Density-matrix conditions for a seven-site cluster with 10 bonds in the Hubbard model

The seven sites have one orbital each, and the 10 bonds are 1–2–3–4–5, 6–7, 1–3, 1–5, 1–6, 2–6 and 3–6. The Hamiltonian is H = −t Σ hᵢⱼ + U Σ nᵢ↑nᵢ↓, where hᵢⱼ = Σσ (c†ᵢσ cⱼσ + h.c.) hops along a bond. Here t = 1 and U = 6, so energies are in units of t.

We bound E₀, the lowest energy of this finite lattice model with seven electrons and any spin, by minimizing ⟨H⟩ under conditions that every two-electron density matrix obeys. The dual solutions are verified in interval arithmetic.

Bounds are rounded outwards (lower ones down, upper ones up, after a tiny safety margin that can shift even round values). Gaps, gains and their percentages come from the printed numbers.

The one-electron levels are −3.301, −1.113, −0.302, 0, 1.149, 1.567 and 2, so seven free electrons leave an open shell, with one in the orbital at 0. The best determinant found gives E₀ ≤ −2.521 and a Lanczos vector of spin 1/2 over 1225 determinants gives E₀ ≤ −3.168, a correlation energy of 0.647.

Averaged over spin rotations and the symmetry (1↔3, 4↔5), the one- and two-electron density matrices have 365 distinct entries, which fix ⟨H⟩ and are tied by ⟨Σnᵢ⟩ = 7 and ⟨c†c(Σnᵢ − 7)⟩ = 0. Condition D asks for ⟨A†A⟩ ≥ 0 for every combination A of products cc, which gives blocks of 28 singlet and 21 triplet pairs. Alone, it lets all 21 electron pairs take the ground state of two electrons with the one-body terms divided by 6. That energy is at least −0.8884 for a singlet and −0.7356 for a triplet, so E₀ ≥ 21×(−0.8884) = −18.6564. This puts 6.10 electrons in one orbital.

Q does the same for c†c†, and G for c†c less a constant, with 49 charge and 49 spin operators. T1 and T2 ask for ⟨A†A + AA†⟩ ≥ 0 with A made of ccc or of c†cc, in which three-electron terms cancel; T2 has 343 spin-½ and 147 spin-3/2 operators. Symmetry splits the blocks further.

conditions | largest block | seconds | E₀ ≥ | gap/correlation energy
DQ | 18 | 0.1 | −5.107 | 300%
DG | 29 | 0.3 | −3.868 | 108%
DQG | 29 | 0.3 | −3.759 | 91%
DQG + T1 | 60 | 0.7 | −3.535 | 57%
DQG + T2 terms within a bond | 41 | 0.2 | −3.729 | 87%
DQG + T2 terms on any two sites | 77 | 0.4 | −3.507 | 52%
DQG + T1 + T2 | 185 | 5.7 | −3.352 | 28%
DQG at Sᶻ = ½, without the spin average | 57 | 2.2 | −3.647 | 74%

The optima found violate the missing conditions by these lowest eigenvalues, for A with a unit vector of coefficients over distinct products of spin orbitals.

optimum | Q (singlet, triplet) | G (charge, spin) | T1 (spin ½, 3/2) | T2 (spin ½, 3/2)
D | −2.2, −2.2 | −2.7, −15 | −2.3, −2.3 | −15, −15
DQ | imposed | −0.46, −0.51 | −0.16, −0.13 | −0.59, −0.58
DG | −0.056, −0.0033 | imposed | −0.11, −0.040 | −0.14, −0.083
DQG | imposed | imposed | −0.089, −0.042 | −0.13, −0.086
DQG + T1 | imposed | imposed | imposed | −0.031, −0.039

A most violated T2 operator at the DQG optimum has 3%, 44% and 53% of its weight on one, two and three sites. Of the 0.407 that T1 and T2 gain together, T1 alone brings 55% and T2 within bonds 7%. Taking one block out of DQG lowers its unrounded bound by 0.273 for G's spin block, 0.128 for D's singlets, 0.109 for Q's singlets and 0.080 for G's charge block, and by under 0.001 for D's triplets or Q's triplets. Some of the uncertified optimal moments compare with the symmetry-averaged trial state's as follows.

moment | DQ | DQG | all five | trial state
⟨n₁⟩ | 0.991 | 0.990 | 0.993 | 1.000
⟨n₂⟩ | 0.971 | 0.985 | 0.982 | 0.986
⟨n₄⟩ | 1.016 | 1.012 | 1.010 | 1.009
⟨n₆⟩ | 0.998 | 0.997 | 1.003 | 0.991
⟨n₇⟩ | 1.018 | 1.013 | 1.011 | 1.005
⟨n₁↑n₁↓⟩ | 0.041 | 0.057 | 0.066 | 0.067
⟨n₂↑n₂↓⟩ | 0.036 | 0.048 | 0.051 | 0.045
⟨n₄↑n₄↓⟩ | 0.052 | 0.064 | 0.062 | 0.055
⟨n₆↑n₆↓⟩ | 0.050 | 0.068 | 0.078 | 0.073
⟨n₇↑n₇↓⟩ | 0.045 | 0.049 | 0.049 | 0.043
⟨h₁₂⟩ | 0.765 | 0.609 | 0.586 | 0.374
⟨h₁₃⟩ | 0.192 | 0.311 | 0.344 | 0.455
⟨h₁₅⟩ | 0.935 | 0.779 | 0.757 | 0.824
⟨h₁₆⟩ | 0.404 | 0.470 | 0.389 | 0.318
⟨h₂₆⟩ | 0.489 | 0.438 | 0.435 | 0.606
⟨S₁·S₂⟩ | −0.482 | −0.207 | −0.222 | −0.067
⟨S₁·S₃⟩ | −0.023 | 0.014 | −0.086 | −0.276
⟨S₁·S₅⟩ | −0.691 | −0.326 | −0.358 | −0.494
⟨S₁·S₆⟩ | −0.125 | −0.094 | −0.060 | −0.024
natural occupation 3 | 1.453 | 1.278 | 1.249 | 1.186
natural occupation 4 | 1.259 | 1.139 | 1.137 | 1.084
natural occupation 5 | 0.272 | 0.492 | 0.524 | 0.684

As U varies, the first three rungs give these lower bounds.

U | best determinant | trial spin | E₀ ≤ | DQ | DG | DQG | last gap/correlation energy
−4 | −17.363 | 1/2 | −18.113 | −84.001 | −19.352 | −19.238 | 150%
1 | −7.652 | 1/2 | −7.744 | −8.000 | −7.809 | −7.788 | 48%
2 | −5.927 | 1/2 | −6.324 | −7.050 | −6.559 | −6.492 | 42%
4 | −3.565 | 1/2 | −4.309 | −5.868 | −4.883 | −4.784 | 64%
8 | −1.936 | 1/2 | −2.513 | −4.553 | −3.189 | −3.085 | 99%
16 | −0.991 | 1/2 | −1.347 | −3.238 | −1.836 | −1.771 | 119%